Lowest level of a nonomino with attractive walls

A B · ·
C D · E
F G H I

In the union of these 9 unit squares, a particle has the energy ∫|∇ψ|² + ∮αψ², so that ∂ψ/∂n + αψ = 0 on the boundary. Here α = −2 on every wall. Bound the lowest eigenvalue λ, in the continuum. How does λ respond to a change of one wall?

Bounds are rounded outwards (lower ones down, upper ones up). Gaps come from the printed bounds.

A constant ψ gives λ ≤ (−2×16)/9 = −32/9. Along a straight run of squares, the energy per unit probability is at least the lowest level of an interval with the same length and end coefficients.

direction | runs | length | α at the ends | level ≥
along x | AB, CD | 2 | −2, −2 | −4.266
along x | E | 1 | −2, −2 | −5.757
along x | FGHI | 4 | −2, −2 | −4.006
along y | ACF, BDG | 3 | −2, −2 | −4.039
along y | EI | 2 | −2, −2 | −4.266
along y | H | 1 | −2, −2 | −5.757

No square's two runs are cheaper than E's, so slicing gives λ ≥ −10.023.

From above, try a piecewise bilinear ψ with these corner values:

 0  0  0  ·  ·
 0  0  0 15 15
 0  0  0  1  2
 0  0  0  0  3

Summed over A to I, ∫|∇ψ|² = (0 + 0 + 0 + 0 + 1096 + 0 + 0 + 4 + 28)/6 = 188 and ∫ψ² = (0 + 0 + 0 + 0 + 2998 + 0 + 0 + 4 + 94)/36 = 86. The integral of ψ² is 1204/3 where α = −2. So λ ≤ −922/129 ≤ −7.147.

Hersch's method gives each shared edge its own number p, and adds p∫ψ² over that edge to the energy on one side and −p∫ψ² on the other, which changes nothing in total. Each square then separates into intervals with these Robin coefficients at their ends (α at walls), and λ is at least the lowest square's level. The table gives each interval's two coefficients and its ground state, with rounded constants and coordinates measured within the square, and adds up the exact levels, each rounded down.

square | x ends: ground state | y ends: ground state | level ≥
A | (−2, −1.2): cosh(2.18(1−x) − 0.62) | (−1.4, −2): cosh(2.22y − 0.74) | −4.766 − 4.928 = −9.694
B | (1.2, −2): cosh(2.02x + 0.68) | (−1.9, −2): cosh(2.36y − 1.1) | −4.073 − 5.570 = −9.643
C | (−2, −2): cosh(2.40x − 1.2) | (−1.9, 1.4): cosh(1.91(1−y) + 0.93) | −5.757 − 3.660 = −9.417
D | (2, −2): exp(2x) | (−2.3, 1.9): cosh(2.30(1−y) + 1.2) | −4.000 − 5.311 = −9.311
E | (−2, −2): cosh(2.40x − 1.2) | (2, −2): exp(2y) | −5.757 − 4.000 = −9.757
F | (−2, −1.9): cosh(2.36(1−x) − 1.1) | (−2, 1.9): cosh(2.00(1−y) + 1.8) | −5.570 − 4.008 = −9.578
G | (1.9, −2.4): cosh(2.40x + 1.1) | (−2, 2.3): sinh(1.99(1−y) + 1.3) | −5.783 − 3.980 = −9.763
H | (2.4, −2): sinh(1.99x + 1.2) | (−2, −2): cosh(2.40y − 1.2) | −3.973 − 5.757 = −9.730
I | (2, −2): exp(2x) | (−2, −2): cosh(2.40y − 1.2) | −4.000 − 5.757 = −9.757

Hence λ ≥ −9.763, set by G. Subdividing tightens this. Each row below uses the optimal p on its grid for the lower bound, and Rayleigh–Ritz with piecewise biquadratic functions for the upper one. Graded parts grow as 1:3:5:… from both ends.

parts per side | numbers p | functions | lower | upper | gap/(−upper) | time
1 | 10 | 53 | −9.757 | −9.643 | 1.2% | 10 ms
2 equal | 56 | 177 | −9.736 | −9.711 | 0.26% | 20 ms
4 graded | 256 | 641 | −9.7272 | −9.7216 | 0.058% | 40 ms
8 graded | 1088 | 2433 | −9.7247 | −9.7235 | 0.012% | 0.1 s
16 graded | 4480 | 9473 | −9.72396 | −9.72368 | 0.0029% | 0.6 s

With a single wall changed, the same two methods give these enclosures of λ, for seven of the eight walls.

wall | α | lower | upper
top of H | −2 → 0 | −9.717 | −9.716
right of EI | −2 → 0 | −8.268 | −8.267
right of BD | −2 → 0 | −9.725 | −9.723
bottom of FGHI | −2 → 0 | −9.704 | −9.703
top of E | −2 → 0 | −8.268 | −8.267
left of E | −2 → 0 | −8.430 | −8.429
left of ACF | −2 → 0 | −9.725 | −9.723